First stop band for sound in a laminate of three layers

Longitudinal waves cross an infinite laminate of period 1, obeying −(p u′)′ = λ w u with λ = (2πν)². Its layers have thicknesses d = 0.3, 0.6 and 0.1, moduli p = 20, 2 and 5, and densities w = 12, 2 and 2. Bound the frequencies ν₁ and ν₂ at the edges of the first gap.

Bounds are rounded outwards (lower ones down, upper ones up). Percentages come from the printed numbers, and those after “at least” are rounded down.

The edges are the two lowest antiperiodic eigenvalues λⱼ = 1/xⱼ, and by Hadamard's theorem the period's transfer matrix has (2 + tr T)/4 = Π(1 − λxⱼ). A layer with r = d/p, m = wd and φ² = λrm multiplies (u, pu′) by [[cos φ, r sin φ/φ], [−λm sin φ/φ, cos φ]]. The running product T is a power series with exact rational coefficients, shown here cut short and rounded:

through layer | r | m | T₁₁ | T₁₂ | T₂₁ | T₂₂
1 | 0.015 | 3.6 | 1 − 0.027λ + 0.0001215λ² | 0.015 − 0.000135λ | −3.6λ + 0.0324λ² | 1 − 0.027λ + 0.0001215λ²
2 | 0.3 | 1.2 | 1 − 1.287λ + 0.0849015λ² | 0.315 − 0.028935λ | −4.8λ + 0.7848λ² | 1 − 0.225λ + 0.0116235λ²
3 | 0.02 | 0.2 | 1 − 1.385λ + 0.10324λ² | 0.335 − 0.034078λ | −5λ + 1.0519λ² | 1 − 0.29λ + 0.017903λ²

The full, unrounded product has
(2 + tr T)/4 ≈ 1 − 0.41875 λ + 0.03028483 λ² − 0.0008111372 λ³ + 1.150204×10⁻⁵ λ⁴ − 1.014912×10⁻⁷ λ⁵ + …

The xⱼ are the Green's operator's eigenvalues, all positive, and Newton's identities give its traces sₙ = Σ xⱼⁿ:
s₁ = Σr Σm/4 = 0.335×5/4 = 0.41875
s₂ ≈ 0.41875 s₁ − 0.03028483 × 2 ≈ 0.1147819
s₃ ≈ 0.41875 s₂ − 0.03028483 s₁ + 0.0008111372 × 3 ≈ 0.03781656
s₄ ≈ 0.41875 s₃ − 0.03028483 s₂ + 0.0008111372 s₁ − 1.150204×10⁻⁵ × 4 ≈ 0.01265319
s₅ ≈ 0.41875 s₄ − 0.03028483 s₃ + 0.0008111372 s₂ − 1.150204×10⁻⁵ s₁ + 1.014912×10⁻⁷ × 5 ≈ 0.004242050

Since x₁ ≤ s₁, ν₁ ≥ 0.245 (Lyapunov, Krein). The ratio sₙ/sₙ₋₁ bounds x₁ from below, being a weighted mean of the xⱼ. Likewise the roots of (s₃ − xs₂)(s₅ − xs₄) = (s₄ − xs₃)² are Ritz values, and bound x₁ and x₂ from below. From these s₂ to s₅, x² − 0.377743x + 0.0142161 ≈ 0, so x₁ ≥ 0.33535 and x₂ ≥ 0.0423. Each leaves less of s₅ for the other: x₁⁵ + x₂⁵ ≤ s₅, with x₂ ≤ x₁, gives x₁ ≤ 0.33537 and x₂ ≤ 0.0607. The exact traces confirm all four. Without rounding, in terms of ν = 1/(2π√x), and ending at other traces, against a true gap of about 0.4658 (uncertified, from the roots of 2 + tr T):

last trace | ν₁ | ν₂ | share of the gap proved
1 | ≥ 0.245 | ≥ 0.347 | none
2 | [0.273, 0.304] | ≥ 0.356 | 11.2%
3 | [0.2747, 0.2773] | ≥ 0.446 | 36.2%
4 | [0.27481, 0.27498] | [0.540, 1.008] | 56.9%
5 | [0.2748298, 0.2748338] | [0.653, 0.773] | 81.2%
6 | [0.2748303, 0.2748305] | [0.714, 0.747] | 94.3%
7 | [0.2748303, 0.2748304] | [0.7346, 0.7417] | 98.7%
8 | [0.2748303, 0.2748304] | [0.7393, 0.7409] | 99.7%
9 | [0.2748303, 0.2748304] | [0.74032, 0.74064] | 99.9%

Nine traces take 23 ms and forbid 0.2748304 < ν < 0.74032, a band 92% as wide as its central frequency. By their upper bounds, the two edges supply at least 80% and 11% of s₁, and 99% and 0.26% of s₃. The travel time is Σ√(rm) ≈ 0.2324 + 0.6000 + 0.06325, so Bragg's condition gives ν ≈ 0.558, inside the gap.